A particle in a wavy disc with the harmonic 2

A hard wall follows (1.5ρ cos t, ρ sin t), with ρ = 1 + 0.2 cos 2t. Bound the lowest eigenvalue λ of the continuum −∇² inside.

Bounds, including those on the sums u and v, are rounded outwards (lower ones down, upper ones up). Percentages come from the printed bounds.

The area is 1.53π, so Faber–Krahn gives λ ≥ 3.779. In polar coordinates, these two sums solve −∇²ψ = k²ψ exactly, for k = 2.21 and 2.25:

u = J₀(2.21r) + 1.1 J₂(2.21r) cos 2θ − 0.17 J₄(2.21r) cos 4θ + 1.2 J₆(2.21r) cos 6θ
v = J₀(2.25r) + 1.1 J₂(2.25r) cos 2θ − 0.18 J₄(2.25r) cos 4θ + 1.1 J₆(2.25r) cos 6θ

Along the part of the wall that symmetry doesn't repeat, with each term rounded to four decimals and left out if that gives zero:

t | r, θ | u on the wall | v on the wall
0° | 1.800, 0.0° | −0.3985 + 0.4065 − 0.0472 + 0.0574 = 0.0182 | −0.3934 + 0.3866 − 0.0519 + 0.0573 = −0.0014
7.5° | 1.781, 5.0° | −0.4006 + 0.4110 − 0.0434 + 0.0472 = 0.0142 | −0.3966 + 0.3923 − 0.0477 + 0.0472 = −0.0048
15° | 1.727, 10.1° | −0.4027 + 0.4190 − 0.0327 + 0.0229 = 0.0065 | −0.4022 + 0.4037 − 0.0361 + 0.0229 = −0.0117
22.5° | 1.641, 15.4° | −0.3942 + 0.4161 − 0.0180 − 0.0017 = 0.0022 | −0.3988 + 0.4057 − 0.0199 − 0.0017 = −0.0147
30° | 1.531, 21.1° | −0.3613 + 0.3846 − 0.0032 − 0.0152 = 0.0049 | −0.3719 + 0.3796 − 0.0036 − 0.0153 = −0.0112
37.5° | 1.406, 27.1° | −0.2942 + 0.3129 + 0.0079 − 0.0157 = 0.0109 | −0.3103 + 0.3121 + 0.0088 − 0.0158 = −0.0052
45° | 1.275, 33.7° | −0.1920 + 0.2026 + 0.0130 − 0.0090 = 0.0146 | −0.2122 + 0.2038 + 0.0146 − 0.0091 = −0.0029
52.5° | 1.147, 41.0° | −0.0656 + 0.0693 + 0.0126 − 0.0022 = 0.0141 | −0.0877 + 0.0702 + 0.0142 − 0.0023 = −0.0056
60° | 1.031, 49.1° | 0.0671 − 0.0644 + 0.0088 + 0.0013 = 0.0128 | 0.0448 − 0.0656 + 0.0099 + 0.0013 = −0.0096
67.5° | 0.934, 58.1° | 0.1872 − 0.1788 + 0.0039 + 0.0017 = 0.0140 | 0.1659 − 0.1827 + 0.0044 + 0.0017 = −0.0107
75° | 0.861, 68.1° | 0.2806 − 0.2624 − 0.0002 + 0.0007 = 0.0187 | 0.2606 − 0.2687 − 0.0002 + 0.0007 = −0.0076
82.5° | 0.815, 78.8° | 0.3389 − 0.3120 − 0.0028 − 0.0003 = 0.0238 | 0.3199 − 0.3199 − 0.0032 − 0.0003 = −0.0035
90° | 0.800, 90.0° | 0.3586 − 0.3282 − 0.0037 − 0.0007 = 0.0260 | 0.3400 − 0.3368 − 0.0042 − 0.0007 = −0.0017

A fine grid with a bound on the second derivative proves u ≥ 0.0021 and v ≤ −0.0013 on the whole wall. As v(0) = 1, a nodal domain of v lies inside, so λ ≤ 2.25² = 5.0625. If u were negative somewhere inside, that nodal domain would have the level 2.21², and so by Faber–Krahn an area of at least 1.184π. For r ≤ 0.6, |Jₘ(x)| ≤ (x/2)ᵐ/m! gives u ≥ J₀(1.326) − 0.244 > 0. The remaining area 1.17π is too small. So u is positive, and by Barta λ ≥ 2.21² = 4.8841. Linear programs for the coefficients, which must leave a margin for the gaps in the grid, give:

highest order | lower | upper | gap/upper | time
0 | 1.78 | none found | – | 0.1 s
2 | 4.90 | 5.11 | 4.1% | 0.3 s
4 | 4.91 | 5.10 | 3.7% | 0.3 s
8 | 4.987 | 5.023 | 0.72% | 0.4 s
14 | 5.0016 | 5.0076 | 0.12% | 0.6 s
22 | 5.0022 | 5.0070 | 0.096% | 0.9 s
34 | 5.0023 | 5.0069 | 0.092% | 1.2 s

The best lower bound, 5.0023, beats Faber–Krahn by 32%.